Second-order bounds on the dipole moment μ_y of adenine

Adenine, C₅H₅N₅, has the SMILES Nc1ncnc2[nH]cnc12, whose order numbers its heavy atoms. It is held planar, with these (y, z) in Å: N1 (1.88, −1.70), C2 (0.63, −1.17), N3 (−0.43, −2.00), C4 (−1.66, −1.46), N5 (−2.01, −0.17), C6 (−0.93, 0.62), N7 (−0.88, 2.00), C8 (0.46, 2.34), N9 (1.26, 1.31), C10 (0.41, 0.22), H on N1 (1.98, −2.71), H on N1 (2.69, −1.10). The other hydrogens lie on the outer bisectors, with C–H = 1.09 Å and N–H = 1.01 Å. Ĥ is the Coulomb Hamiltonian of 8 of its 12 valence π electrons (62 electrons in all are frozen) in 8 orbitals: π₃² π₄² π₅² π₆² of Hartree–Fock (RHF) in 6-31G, and the 4 virtual π combinations closest to the STO-3G space. Its rounded integrals define a finite-basis problem, not the continuum one. Energies are in Eh, with totals counted from E(RHF) = −464.291 Eh. The Fock levels are π₃ −0.502 (29% on N5), π₄ −0.426, π₅ −0.377 (36% on N3), π₆ −0.315, π₇ 0.178 (27% on C2), π₈ 0.210 (32% on C6), π₉ 0.275 (32% on C8) and π₁₀ 0.427 (22% on C10). Percentages are uncertified weights of orbitals on atoms and, below, of vectors in excitations i → a of the RHF determinant (only the largest are listed).

ψ is the lowest of 1764 ¹A′ states (in Cs), and A is the dipole moment μ_y, Σqy over all charges q, about the centre of nuclear charge (in D). Operators are projected on these states. Enclose ⟨A⟩ in ψ with a width quadratic in the error of the trial states φ: Ritz vectors in the Hartree–Fock determinant's Krylov spaces. A sharp floor under the second level may be used. Bounds are rounded outwards. Widths are taken from the printed bounds; other table entries, intermediate steps and diagnostics use unrounded values.

As exceptions, shares of the width and ratios quoted in the text come from the printed numbers. The bound s on the sine of φ's angle to ψ is rounded up.

The one-electron matrix of A has the rounded eigenvalues −7.75, −5.7, −2.76, −0.7, −0.19, 3.67, 6.31, 8.72, and the frozen electrons add 3.81. Filling the unrounded ones from either end with 4 pairs gives A₋ = −30.1 ≤ A ≤ A₊ = 40.9. The second ¹A′ level (51% π₆ → π₈), rounded down, is β = 0.200. A verified Cholesky factorization of Ĥ − β plus a rank-one term proves that only ψ lies below it (this step needs the whole matrix, and is not timed below). Let E and a be the means in φ, r = (Ĥ − E)φ, σ = ‖r‖ and f = (A − a)φ. By Temple and Eckart, the sine of φ's angle to ψ is at most s = σ/√(σ² + (β − E)²).

For x ⊥ φ, subtracting [Ĥ, |x⟩⟨φ| − |φ⟩⟨x|] from A leaves ⟨A⟩ unchanged since ψ is an eigenstate (the hypervirial theorem). In φ, the mean becomes a′ = a − 2⟨r, x⟩ and the spread ρ = ‖f − Kx‖, where K is Ĥ − E projected off φ. Splitting ψ along and across φ then puts ⟨A⟩ between a′ ∓ 2sρ + s²(A∓ − a′ ∓ 2σ‖x‖), and solving Kx ≈ f removes the term linear in s.

Krylov 6 has E = −0.0614 and σ = 0.007273, so s = 0.007273/√(0.007273² + 0.2614²) ≈ 0.0279. It has a = 0.9148, ‖f‖ = 7.014 and ⟨r, f⟩ = 0.00152. On f, K has mean 0.43681 and root mean square 0.45411, so the best multiple is x = (0.43681/0.45411²) f = 2.12 f, with ρ = 7.014×√(1 − (0.43681/0.45411)²) ≈ 1.92. With x minimizing ρ among m vectors f, Kf, …:
m | ms | ρ | ‖x‖ | a′ | 2sρ | lower | upper
0 | – | 7.01 | 0 | 0.9148 | 0.390 | 0.50 | 1.34
1 | 7 | 1.92 | 14.9 | 0.9084 | 0.107 | 0.77 | 1.05
2 | 17 | 0.972 | 16.4 | 0.9051 | 0.0541 | 0.82 | 1.00
4 | 27 | 0.320 | 17.1 | 0.9007 | 0.0178 | 0.858 | 0.950
8 | 40 | 0.0364 | 17.3 | 0.8990 | 0.00203 | 0.872 | 0.933
16 | 58 | 0.000569 | 17.3 | 0.8988 | 3.16×10⁻⁵ | 0.874 | 0.930

At m = 8 the bounds are 0.8990 − 0.00203 − 0.000773×(31.00 + 0.25) and 0.8990 + 0.00203 + 0.000773×(40.00 + 0.25). The two terms in ρ are then 6.7% of the width, against 93% at m = 0. The last x is 31% π₆ → π₈, 30% π₅ → π₇ and 12% π₆ → π₇, and its largest contributions to a′ − a are −0.018 (π₆ → π₇), −0.012 (π₅ → π₇) and 0.0065 (π₅ → π₈).

Diagonalization gives 0.898851, from which these errors are counted. Each row uses the first m within 15% of its best width, and the last column divides its width by 0.0467, the distance from RHF's 0.8522 to the uncertified true 0.8989 (A₋ or A₊ marks a bound no better than that):
φ | dimension | σ | s | error of a | of the last a′ | width at m = 0 | m used | lower | upper | relative width
RHF | 1 | 0.232 | 0.759 | −0.047 | −0.015 | 67 | 1 | −27 | 34 | 1300
Krylov 2 | 2 | 0.0885 | 0.329 | −0.019 | −0.0017 | 18 | 4 | −3.1 | 5.9 | 190
Krylov 4 | 4 | 0.0232 | 0.0886 | 0.0088 | −0.00057 | 3.1 | 8 | 0.64 | 1.23 | 13
Krylov 6 | 6 | 0.00727 | 0.0279 | 0.016 | −2.7×10⁻⁵ | 0.84 | 8 | 0.872 | 0.933 | 1.3
Krylov 8 | 8 | 0.00243 | 0.00928 | 0.012 | −1.8×10⁻⁵ | 0.28 | 16 | 0.8961 | 0.9023 | 0.13
Krylov 12 | 12 | 0.000276 | 0.00106 | 0.0012 | −2.6×10⁻⁷ | 0.030 | 16 | 0.898814 | 0.898896 | 0.0018

From Krylov 2 to Krylov 12, s falls 310-fold, the plain width 600-fold and the corrected one 110000-fold. The RHF value, 0.8521654, is first excluded by Krylov 6, and Krylov 12 proves that correlation in this space raises ⟨A⟩ by 0.046648 to 0.046731 D. ⟨A⟩ is positive, as Krylov 4 is the first to prove. Of the uncertified shift, 0.047, changes of occupation (chiefly π₅ −0.041, π₆ −0.056, π₇ +0.054, π₈ +0.040 and π₉ +0.041) supply 0.143. The other −0.096 is off-diagonal, A_pq times the density matrix, with its largest terms from π₃–π₆ (2×4.89×(−0.0105) ≈ −0.10), π₅–π₇ (2×3.18×(−0.0110) ≈ −0.070) and π₆–π₈ (2×3.17×0.00964 ≈ 0.061).